Ground-state phase diagram of the hard-core lattice gas on the square lattice

The infinite square lattice consists of the integer points (x, y), with metric R² = x² + y². Each site has an occupation n = 0 or 1, and H = Σ V nᵢnⱼ − Σ μ nᵢ, counting each pair once, with couplings labelled by symmetry class. No two particles may form a pair of class 1, 2 or 3.

class | R² | example | pairs per site
1 | 1 | (0,0) to (1,0) | 2
2 | 2 | (0,0) to (1,1) | 2
3 | 4 | (0,0) to (2,0) | 2
5 | 8 | (0,0) to (2,2) | 2
6 | 9 | (0,0) to (3,0) | 2

Bound the ground-state energy per site, E₀, for all real V₅, V₆ and μ.

With spatial averages θ = ⟨n⟩ and P = ⟨nᵢnⱼ⟩, the energy per site is E = −μθ + 2V₅P₅ + 2V₆P₆. An inequality that holds in every state of a small cluster can be averaged over all the cluster's symmetry images. That makes it a linear constraint on these moments in any configuration, periodic or not. Below, a, b, c, … are the values on a cluster's sites, in order, and brackets give the classes of their pairs.

On the 4-site cluster a (−2,0), b (1,0), c (0,1), d (0,2) [bc, cd excluded; ac, bd in a further class 4, with R² = 5; ad in 5; ab in 6], the integer N = b+c+d−a has ⟨N⟩ = 2θ and ⟨N²⟩ = 4θ − 2P₅ − 2P₆, so N(N−1) ≥ 0 gives L₁ = θ − P₅ − P₆ ≥ 0.
On the 9-site cluster a (0,0), b (1,0), c (2,0), d (−1,1), e (0,1), f (1,1), g (2,1), k (0,2), l (1,2), add these lines, whose means follow the arrows:
  2k − (a + b + d + e + f + g + l) → −5θ
  −3ck → −3P₅
  dg → P₆
  ag + al + bd + dl − 2(bk + gk) → 0, in class 4
Over 22 allowed states the least sum is −1, so L₂ = 1 − 5θ − 3P₅ + P₆ ≥ 0.
On a (0,0), b (1,0), c (2,0), d (−1,1), e (0,1), f (1,1), g (2,1), k (0,2), l (1,2), m (2,2), add:
  3g − (a + b + c + e + f + k + l + m) → −5θ
  am + ck → 2P₅
  −4dg → −4P₆
  al + bk + bm + ce + cl + em − 3(ag + gk) → 0, in class 4
Over 28 allowed states the least sum is −1, so L₃ = 1 − 5θ + 2P₅ − 4P₆ ≥ 0.

These, with the obvious P₅ ≥ 0 and P₆ ≥ 0, enclose a polytope with 5 vertices. As E is linear, its least value at a vertex bounds E₀ from below.

vertex | k with Lₖ = 0 | θ | P₅ | P₆ | E
I | 1 | 0 | 0 | 0 | 0
II | 2, 3 | 1/5 | 0 | 0 | −μ/5
III | 1, 2, 3 | 1/6 | 1/12 | 1/12 | (V₅ + V₆ − μ)/6
IV | 1, 2 | 1/8 | 1/8 | 0 | (2V₅ − μ)/8
V | 1, 3 | 1/9 | 0 | 1/9 | (2V₆ − μ)/9

Periodic structures realize these:
I: the empty lattice.
II: particles only where 2x − y ≡ 0 mod 5 (5-site √5×√5 cell).
III: particles only where 2x − y ≡ 0 mod 6 (6-site cell).
IV: particles only at (0,0), with periods (2,2), (2,−2) (8-site 2√2×2√2 cell).
V: particles only at (0,0), with periods (3,0), (0,3) (9-site 3×3 cell).

As all 5 are realized, the bound is always exact. A realized vertex is a ground state wherever no adjacent vertex (in brackets) is lower:
I: μ ≤ 0 (II), 2V₅ ≥ μ (IV), 2V₆ ≥ μ (V).
II: μ ≥ 0 (I), 5V₅ + 5V₆ + μ ≥ 0 (III), 10V₅ + 3μ ≥ 0 (IV), 5V₆ + 2μ ≥ 0 (V).
III: 5V₅ + 5V₆ + μ ≤ 0 (II), 2V₅ + μ ≥ 4V₆ (IV), V₆ + μ ≥ 3V₅ (V).
IV: μ ≥ 2V₅ (I), 10V₅ + 3μ ≤ 0 (II), 4V₆ ≥ 2V₅ + μ (III).
V: μ ≥ 2V₆ (I), 5V₆ + 2μ ≤ 0 (II), 3V₅ ≥ V₆ + μ (III).

The last table starts from the box in which each moment has its own range, and admits the Lₖ by cluster size. It counts the region's vertices and those that a structure realizes. The searches whose results were kept took 0.1 s, with candidate clusters and inequalities already listed.

inequalities | vertices | realized | relative volume
none | 8 | 1 | 1520
up to 4 sites | 4 | 1 | 254
up to 9 sites | 4 | 3 | 1.59
up to 10 sites | 5 | 5 | 1.00